Moment bounds for a tetrahedron of two-orbital ions with eight electrons

The cluster has eight orbitals and eight electrons, with model parameters in eV:
- ions A, B, C and D: orbitals a and b at ε = 0, with a raised by 0.3; U = 2, J = 0.3
Each atom has Σ εᵢnᵢ + U Σ nᵢ↑nᵢ↓, plus Kanamori's (U − 5J/2)nᵢnⱼ − 2J Sᵢ·Sⱼ + J(c†ᵢ↑c†ᵢ↓cⱼ↓cⱼ↑ + h.c.) for each pair of its orbitals. The hopping −t Σσ (c†ᵢσ cⱼσ + h.c.) has t = 0.4 for A(a)–B(a), B(a)–C(a), C(a)–D(a), A(a)–D(a), A(a)–C(a) and B(a)–D(a); t = 0.2 for A(b)–B(b), B(b)–C(b), C(b)–D(b), A(b)–D(b), A(b)–C(b) and B(b)–D(b).

E(S) is this finite model's lowest energy with total spin S, measured from 5.6 eV, the rounded minimum without hopping. Do high-degree operators on single atoms or bilinears between atoms give the better lower bound?

Bounds are rounded outwards (lower ones down, upper ones up, after a tiny safety margin that can shift even round values). Gaps and percentages come from the printed numbers.

Writing n(s) for n electrons with spin s, the interacting atoms have these lowest energies at and near their fillings:
- A, B, C and D: 1(1/2) at 0; 2(0) at 1.876; 2(1) at 1.4; 3(1/2) at 4.8

Without hopping, a lowest state has 2(1) on A, 2(1) on B, 2(1) on C and 2(1) on D, at 1.4 + 1.4 + 1.4 + 1.4. With it, numerical eigenvectors give E(0) ≤ −0.8014, E(1) ≤ −0.7402, E(2) ≤ −0.6413, E(3) ≤ −0.4198 and E(4) ≤ 0.0001. For certified lower bounds we minimize ⟨H⟩ over symmetric moments that make ⟨X†Y⟩ positive semidefinite for X and Y in one list for the whole cluster, in a state annihilated by Σnᵢ − 8 and by the total Sᶻ − S and S⁺. The list always has 1, c, c† and the bilinears within each atom.

One route adds the bilinears between atoms, which gives the D, Q and G conditions. The other makes each interacting atom's density matrix positive, and adds the spin-½ parts of its cubic operators c†cc and quintic ones c†c†ccc, with adjoints, in which just one orbital, a hopping one, appears an odd number of times. For example, with A's orbitals numbered in order, the commutator of c₁↑ with that atom's energy is 0.3c₁↑ + 2n₁↓c₁↑ + 1.1n₂↑c₁↑ + 1.4n₂↓c₁↑ − 0.3S⁻₂c₁↓ + 0.3c†₁↓c₂↓c₂↑. Spin dressing adds Sᶻc↑ + S⁻c↓, with an ion's spin and another atom's hopping electron.

constraints | moments for each S | seconds | E(0) ≥ | E(1) ≥ | E(2) ≥ | gap/|E(0)|
atomic density matrices | 27, 51, 51 | 0.3 | −2.401 | −2.401 | −2.401 | 200%
those + cubic | 55, 107, 107 | 0.4 | −1.382 | −1.282 | −1.002 | 72%
those + cubic + quintic | 115, 227, 227 | 0.7 | −1.272 | −1.194 | −0.952 | 59%
DQG | 55, 116, 116 | 0.7 | −1.035 | −0.969 | −0.791 | 29%
DQG + atomic density matrices | 58, 121, 121 | 0.7 | −1.035 | −0.969 | −0.791 | 29%
both routes | 138, 281, 281 | 1.0 | −0.977 | −0.919 | −0.753 | 22%
both + spin dressing | 172, 355, 355 | 1.7 | −0.8697 | −0.842 | −0.7229 | 8.5%

For the singlet, which hopping takes down to −0.801 eV, the atomic route leaves 2.0 times the gap that DQG does. The trial states put the triplet 61.2 meV above the singlet, but the best bracket on E(1) is 101.8 meV wide, so the table doesn't prove that order. These are some uncertified optimal moments for S = 0, each rounded on its own, where a hop is Σσ (c†c + h.c.).

mean of | first row | with cubic | DQG | last row | trial state, symmetrized
electrons in A(a) | 1.000 | 0.942 | 0.911 | 0.915 | 1.000
electrons in A(b) | 1.000 | 1.058 | 1.089 | 1.085 | 1.000
spin squared on A | 2.000 | 1.657 | 1.662 | 1.606 | 1.802
hop A(a)–B(a) | 0.667 | 0.649 | 0.563 | 0.552 | 0.456
hop A(b)–B(b) | 0.667 | 0.528 | 0.371 | 0.359 | 0.303
spin product of A and B | −0.667 | −0.552 | −0.554 | −0.535 | −0.601

Scaling every hopping changes the comparison as follows.

S | factor | E(S) ≤ | with cubic | gap | DQG | gap
0 | 0.25 | −0.0541 | −0.1124 | 108% | −0.0759 | 40%
0 | 0.5 | −0.2139 | −0.420 | 96% | −0.2919 | 36%
0 | 2 | −2.7798 | −3.764 | 35% | −3.182 | 14%
0 | 4 | −8.1375 | −8.856 | 8.8% | −8.392 | 3.1%
1 | 0.25 | −0.0488 | −0.0967 | 98% | −0.0666 | 36%
1 | 0.5 | −0.1939 | −0.373 | 92% | −0.2615 | 35%
1 | 2 | −2.7110 | −3.597 | 33% | −3.123 | 15%
1 | 4 | −8.1336 | −8.787 | 8.0% | −8.303 | 2.1%
2 | 0.25 | −0.0383 | −0.0687 | 79% | −0.0472 | 23%
2 | 0.5 | −0.1566 | −0.277 | 77% | −0.1929 | 23%
2 | 2 | −2.7474 | −3.055 | 11% | −2.860 | 4.1%
2 | 4 | −7.7541 | −7.959 | 2.6% | −7.7904 | 0.47%